Order of two Bloch levels at M in a hexagonal lattice with space group P6̄2m

A particle in the infinite continuum has H = −∇² + V, with

V = −0.3 C₁ + 0.3 C₂
C₁ = [cos x + cos y + cos(x − y)] cos z
C₂ = [sin(2x − y) − sin(x − 2y) − sin(x + y)] cos z

The coordinates are the phases bᵢ·r of the cell's reciprocal basis, so ∇² = ∂x² + ∂x∂y + ∂y² + 0.25∂z², with energies in units of ħ²b₁²/2m. Reciprocal vectors G = (h, j, l) have integer entries, and |G|² = h² + hj + j² + 0.25l².

At Bloch vector k = (1/2, 0, 0), sector A is even under (x, y, z) → (−x, −x + y, z) and (−x, −x + y, −z). Sector B is even under (x, y, −z), and odd under (−x, −x + y, z). Bound their lowest levels, E_A and E_B, and Δ = E_B − E_A.

Bounds are rounded outwards (lower ones down, upper ones up), and each term in a sum's upper bound is rounded up. Percentages, and bounds on Δ for this V, come from the printed numbers.

Term by term V ≥ −(0.3×3 + 0.3×3) = −1.8, and subdividing the cell proves V ≥ v = −0.901.

Sector A has symmetrized waves of kinetic energy 0.25, 0.5, 0.75, …, of which eight are needed.

function | kinetic energy t | mean square
f₁ = cos(x/2) | 0.25 | 1/2
f₂ = cos(x/2) cos z | 0.5 | 1/4
f₃ = cos(x/2 − y) cos z | 1 | 1/4
f₄ = cos(3x/2 − y) cos z + cos(x/2 + y) cos z | 2 | 1/2
f₅ = sin(3x/2 − y) cos z − sin(x/2 + y) cos z | 2 | 1/2
f₆ = cos(3x/2) cos z | 2.5 | 1/4
f₇ = sin(3x/2 − 2y) cos z + sin(x/2 − 2y) cos z | 3.5 | 1/2
f₈ = sin(5x/2 − y) cos z − sin(3x/2 + y) cos z | 5 | 1/2

C₁f₁ = (1/2) f₂ + f₃ + (1/2) f₄ + (1/2) f₆
C₂f₁ = (1/2) f₅ − (1/2) f₇ + (1/2) f₈
Vf₁ = −0.15 f₂ − 0.3 f₃ − 0.15 f₄ + 0.15 f₅ − 0.15 f₆ − 0.15 f₇ + 0.15 f₈

So f₁ has energy θ = 0.25, and squared couplings (after normalization) w₂ = 0.15²/2 = 0.01125, w₃ = 0.3²/2 = 0.045, w₄ = 0.15² = 0.0225, w₅ = 0.15² = 0.0225, w₆ = 0.15²/2 = 0.01125, w₇ = 0.15² = 0.0225 and w₈ = 0.15² = 0.0225. W = V − v is nonnegative with mean 0.901 in f₁, so Cauchy–Schwarz gives W ≥ |Wf₁⟩⟨Wf₁|/⟨f₁, Wf₁⟩ (Aronszajn). This rank-one term lifts the lowest level of −∇² + v from −0.651 to at least E, for any E between that and the next level, −0.401, at which Σ w/(t + v − E) ≤ 0.901²/(E + 0.651) − 0.901. At E = −0.41 the left side is 0.01125/0.009 + 0.045/0.509 + 0.045/1.509 + 0.01125/2.009 + 0.0225/3.009 + 0.0225/4.509 ≤ 1.250 + 0.089 + 0.030 + 0.006 + 0.008 + 0.005 = 1.388 and the right is at least 2.467, so E_A ≥ −0.41. V averages 0 in f₃, so f₁ + u f₃ has energy (0.25 − 0.3 u + 0.5 u²)/(1 + 0.5 u²), and u = 0.37 gives E_A ≤ 0.20.

Sector B starts at t = 0.25, 0.5, 1.25, …, of which seven are needed.

function | t | mean square
g₁ = sin(x/2) | 0.25 | 1/2
g₂ = sin(x/2) cos z | 0.5 | 1/4
g₃ = cos(3x/2 − y) cos z − cos(x/2 + y) cos z | 2 | 1/2
g₄ = sin(3x/2 − y) cos z + sin(x/2 + y) cos z | 2 | 1/2
g₅ = sin(3x/2) cos z | 2.5 | 1/4
g₆ = cos(3x/2 − 2y) cos z − cos(x/2 − 2y) cos z | 3.5 | 1/2
g₇ = cos(5x/2 − y) cos z − cos(3x/2 + y) cos z | 5 | 1/2

C₁g₁ = −(1/2) g₂ + (1/2) g₄ + (1/2) g₅
C₂g₁ = (1/2) g₃ + (1/2) g₆ − (1/2) g₇
Vg₁ = 0.15 g₂ + 0.15 g₃ − 0.15 g₄ − 0.15 g₅ + 0.15 g₆ − 0.15 g₇

Here θ = 0.25, and w₂ = 0.15²/2 = 0.01125, w₃ = 0.15² = 0.0225, w₄ = 0.15² = 0.0225, w₅ = 0.15²/2 = 0.01125, w₆ = 0.15² = 0.0225 and w₇ = 0.15² = 0.0225. Now W has mean 0.901, and E = −0.41 lies between −0.651 and −0.401. The sum is 0.01125/0.009 + 0.045/1.509 + 0.01125/2.009 + 0.0225/3.009 + 0.0225/4.509 ≤ 1.250 + 0.030 + 0.006 + 0.008 + 0.005 = 1.299, against 0.901²/0.241 − 0.901 ≥ 2.467, so E_B ≥ −0.41. V averages 0 in g₂, so g₁ + u g₂ has energy (0.25 + 0.15 u + 0.25 u²)/(1 + 0.5 u²), and u = −0.52 gives E_B ≤ 0.22.

So far −0.61 ≤ Δ ≤ 0.63, which leaves the order open. Now let P project on a sector's n functions of least kinetic energy, listed above or not. Ritz's upper bound ignores the rest. Schur's lower bound keeps the couplings to them, but lowers V to −0.901 among them. Aronszajn's lowers W = V + 0.901 ≥ 0 to WP(PWP)⁻¹PW, and also bounds the second level, which Temple's inequality needs.

sector | n | Ritz (upper) | Schur | Aronszajn | Temple | (upper − best lower)/splitting | time
A | 1 | 0.25 | −0.43 | −0.41 | no bound | 937% | 3 ms
A | 4 | 0.20 | −0.10 | −0.05 | no bound | 355% | 3 ms
A | 11 | 0.141 | 0.069 | 0.079 | −0.429 | 88% | 3 ms
A | 25 | 0.1041 | 0.0956 | 0.0959 | −0.0361 | 12% | 5 ms
A | 61 | 0.09736 | 0.09707 | 0.09708 | 0.08909 | 0.40% | 12 ms
A | 135 | 0.0971101 | 0.0971057 | 0.0971057 | 0.0968770 | 0.0062% | 41 ms
A | 298 | 0.09710599 | 0.09710597 | 0.09710597 | 0.09710487 | 2.8×10⁻⁵% | 0.2 s
B | 1 | 0.25 | −0.42 | −0.41 | no bound | 937% | 2 ms
B | 3 | 0.211 | 0.131 | 0.140 | −0.348 | 101% | 3 ms
B | 7 | 0.186 | 0.160 | 0.161 | −0.051 | 36% | 3 ms
B | 17 | 0.1737 | 0.1660 | 0.1663 | 0.0677 | 11% | 4 ms
B | 41 | 0.16767 | 0.16750 | 0.16750 | 0.16317 | 0.24% | 7 ms
B | 91 | 0.167531 | 0.167518 | 0.167519 | 0.167069 | 0.017% | 20 ms
B | 202 | 0.16751984 | 0.16751980 | 0.16751980 | 0.16751761 | 5.7×10⁻⁵% | 0.1 s

Hence 0.07041381 ≤ Δ ≤ 0.07041387, and A is lower. Among all the levels at this k (uncertified), E_A is band 1 and E_B is band 2.

First-order perturbation theory gives Δ = 0, missing the splitting. Second order gives 0.25 − 0.01125/0.25 − 0.045/0.75 − 0.045/1.75 − 0.01125/2.25 − 0.0225/3.25 − 0.0225/4.75 ≈ 0.1026 for A, which is provably too high, by about 7.8% of |Δ|. For B it gives 0.25 − 0.01125/0.25 − 0.045/1.75 − 0.01125/2.25 − 0.0225/3.25 − 0.0225/4.75 ≈ 0.1626, which is provably too low, by about 7.0% of |Δ|.

With λV in place of V, the two unrounded second-order sums predict Δ ≈ 0.06 λ².

λ | predicted | certified Δ
−1 | 0.0600 | [0.0704, 0.0705]
0.25 | 0.00375 | [0.00381, 0.00382]
0.5 | 0.0150 | [0.0160, 0.0161]
1 | 0.0600 | [0.0704, 0.0705]
2 | 0.240 | [0.267, 0.268]
4 | 0.960 | [0.737, 0.738]